Ground-state bootstrap of a loop of three Josephson junctions

Superconducting islands 1 and 2 and the ground, 0, are joined by the junctions 1–0, 1–2 (area 2, two pairs at a time) and 2–0 (area 0.75). A junction of the default area, 1, has capacitance C and Josephson energy 2, in units of e²/2C. H = 4nᵀc⁻¹n + V, where c is the capacitance matrix in units of C, nⱼ = −i ∂/∂φⱼ counts Cooper pairs, with no cut-off, and
  V = −2 cos φ₁ − 1.5 cos φ₂ − 4 cos(2φ₁ − 2φ₂).
Bound the ground energy E₀ on both sides.

Bounds are rounded outwards (lower ones down, upper ones up). Gaps and growth factors come from the printed numbers.

Here c = [3, −2; −2, 2.75], so the charging energy is (44n₁² + 64n₁n₂ + 48n₂²)/17. The ground state is invariant under (φ₁, φ₂) → (−φ₁, −φ₂). For an angle θ, write i[H, θ] = 2κm with [θ, m] = i, and V′ = i[m, V]. The stationarity of m sin tθ is the recursion 2κt⟨m cos tθ m⟩ = ⟨V′ sin tθ⟩ − ½κt³⟨cos tθ⟩. For instance, at t = 1:
  θ = 2φ₁ − 2φ₂: κ = 112/17, m = (3n₁ − 4n₂)/14, V′ = (3 sin φ₁ − 3 sin φ₂ + 28 sin(2φ₁ − 2φ₂))/7
    ⟨m cos θ m⟩ = (476 + 51⟨cos(2φ₁ − φ₂)⟩ + 51⟨cos(φ₁ − 2φ₂)⟩ − 784⟨cos(2φ₁ − 2φ₂)⟩ − 51⟨cos(3φ₁ − 2φ₂)⟩ − 51⟨cos(2φ₁ − 3φ₂)⟩ − 476⟨cos(4φ₁ − 4φ₂)⟩)/3136
  θ = φ₁: κ = 44/17, m = (11n₁ + 8n₂)/11, V′ = (22 sin φ₁ + 12 sin φ₂ + 24 sin(2φ₁ − 2φ₂))/11
    ⟨m cos θ m⟩ = (187 − 242⟨cos φ₁⟩ − 187⟨cos 2φ₁⟩ − 102⟨cos(φ₁ + φ₂)⟩ + 102⟨cos(φ₁ − φ₂)⟩ + 204⟨cos(φ₁ − 2φ₂)⟩ − 204⟨cos(3φ₁ − 2φ₂)⟩)/968
  θ = φ₂: κ = 48/17, m = (2n₁ + 3n₂)/3, V′ = (8 sin φ₁ + 9 sin φ₂ − 16 sin(2φ₁ − 2φ₂))/6
    ⟨m cos θ m⟩ = (153 − 288⟨cos φ₂⟩ − 136⟨cos(φ₁ + φ₂)⟩ + 136⟨cos(φ₁ − φ₂)⟩ − 153⟨cos 2φ₂⟩ + 272⟨cos(2φ₁ − φ₂)⟩ − 272⟨cos(2φ₁ − 3φ₂)⟩)/1152

For a real periodic F, H is the local energy ε = (H exp F)/exp F plus a positive form in the operators ∂ⱼ − ∂ⱼF. Take
  F = 0.4 cos φ₁ + 0.3 cos φ₂ + 0.4 cos(2φ₁ − 2φ₂)
  ∂₁F = −0.4 sin φ₁ − 0.8 sin(2φ₁ − 2φ₂)
  ∂₂F = −0.3 sin φ₂ + 0.8 sin(2φ₁ − 2φ₂)
  ε = (−732 − 820 cos φ₁ − 555 cos φ₂ + 176 cos 2φ₁ + 192 cos(φ₁ + φ₂) − 192 cos(φ₁ − φ₂) + 108 cos 2φ₂ − 192 cos(2φ₁ − φ₂) − 192 cos(φ₁ − 2φ₂) − 1160 cos(2φ₁ − 2φ₂) + 192 cos(3φ₁ − 2φ₂) + 192 cos(2φ₁ − 3φ₂) + 448 cos(4φ₁ − 4φ₂))/850
A sum of squares proves ε ≥ −3.29, so E₀ ≥ −3.29. With more harmonics,
  F = 0.47 cos φ₁ + 0.46 cos φ₂ − 0.04 cos(φ₁ + φ₂) + 0.49 cos(2φ₁ − 2φ₂) − 0.02 cos(2φ₁ − 3φ₂) − 0.02 cos(4φ₁ − 4φ₂)
  ε = (−118215 − 59240 cos φ₁ − 2900 cos φ₂ + 24299 cos 2φ₁ + 3392 cos(φ₁ + φ₂) − 34592 cos(φ₁ − φ₂) + 25392 cos 2φ₂ − 7144 cos(2φ₁ + φ₂) − 36640 cos(2φ₁ − φ₂) − 7360 cos(φ₁ + 2φ₂) − 27636 cos(φ₁ − 2φ₂) + 784 cos(3φ₁ − φ₂) + 624 cos(2φ₁ + 2φ₂) − 50944 cos(2φ₁ − 2φ₂) − 1160 cos(φ₁ − 3φ₂) + 27284 cos(3φ₁ − 2φ₂) + 13664 cos(2φ₁ − 3φ₂) + 352 cos(φ₁ − 4φ₂) + 376 cos(3φ₁ − 3φ₂) − 3680 cos(2φ₁ − 4φ₂) + 2944 cos(4φ₁ − 3φ₂) + 2256 cos(3φ₁ − 4φ₂) − 64 cos(5φ₁ − 3φ₂) + 22428 cos(4φ₁ − 4φ₂) + 64 cos(3φ₁ − 5φ₂) − 2256 cos(5φ₁ − 4φ₂) − 10000 cos(4φ₁ − 5φ₂) + 224 cos(4φ₁ − 6φ₂) − 10976 cos(6φ₁ − 6φ₂) + 576 cos(6φ₁ − 7φ₂) + 448 cos(8φ₁ − 8φ₂))/85000
Now ε ≥ −2.95, so E₀ ≥ −2.95.

At level L, an operator O combines products of up to L of V's exponentials, and of up to L − 1 with one nⱼ. Every state has ⟨O†O⟩ ≥ 0, and the ground state is stationary and has ⟨O†[H, O]⟩ ≥ 0 too. The least and greatest ⟨H⟩ that they allow bound E₀, by exactly checked semidefinite duals. The gap is from the lower bound to the best trial energy, relative to the energy gained from V, −E₀ ≈ 2.45.

L | operators | lower, from ⟨O†O⟩ alone | lower | upper | gap | seconds
1 | 9 | −3.32 | −3.03 | none | 0.24 | 0.08
2 | 39 | −2.495 | −2.465 | −0.11 | 0.0057 | 0.7
3 | 103 | −2.4563 | −2.4510263 | −0.65 | 3.1×10⁻⁶ | 16

Trial states give E₀ ≤ −1.07 (a product state) and E₀ ≤ −2.4510188 (all |nⱼ| ≤ 15). With constraints left out at level 2:

restriction | lower | distance from the best trial energy grows by
no exponential multiplies an nⱼ | −2.57 | ×8.5
only multiples of one term's angle | −2.526 | ×5.4
⟨O†[H, O]⟩ ≥ 0 only at level 1, stationarity kept | −2.492 | ×2.9
no new operator uses 2φ₁ − 2φ₂ | −2.65 | ×14
no new operator uses φ₂ | −2.548 | ×6.9

The constraints bound other means too. The last two columns are uncertified.

mean of | certified at level 2, with ⟨H⟩ ≤ the trial energy | an optimum of ⟨O†O⟩ ≥ 0 at level 1 | product state
cos φ₁ | [0.643, 0.690] | 0.69 | 0.60
cos(2φ₁ − 2φ₂) | [0.528, 0.560] | 0.58 | 0.032
cos φ₂ | [0.612, 0.671] | 0.68 | 0.50
n₁² | [0.833, 0.929] | 0.59 | 0.22
n₁n₂ | [−0.734, −0.646] | −0.45 | 0 within 10⁻⁴
n₂² | [0.779, 0.876] | 0.55 | 0.15

Second-order perturbation theory gives −2.3855, which is provably too high. The harmonic approximation min V + ½Σω, with min V ≈ −7.5 and ω ≈ 4, 7.45, gives −1.775, which is provably too high.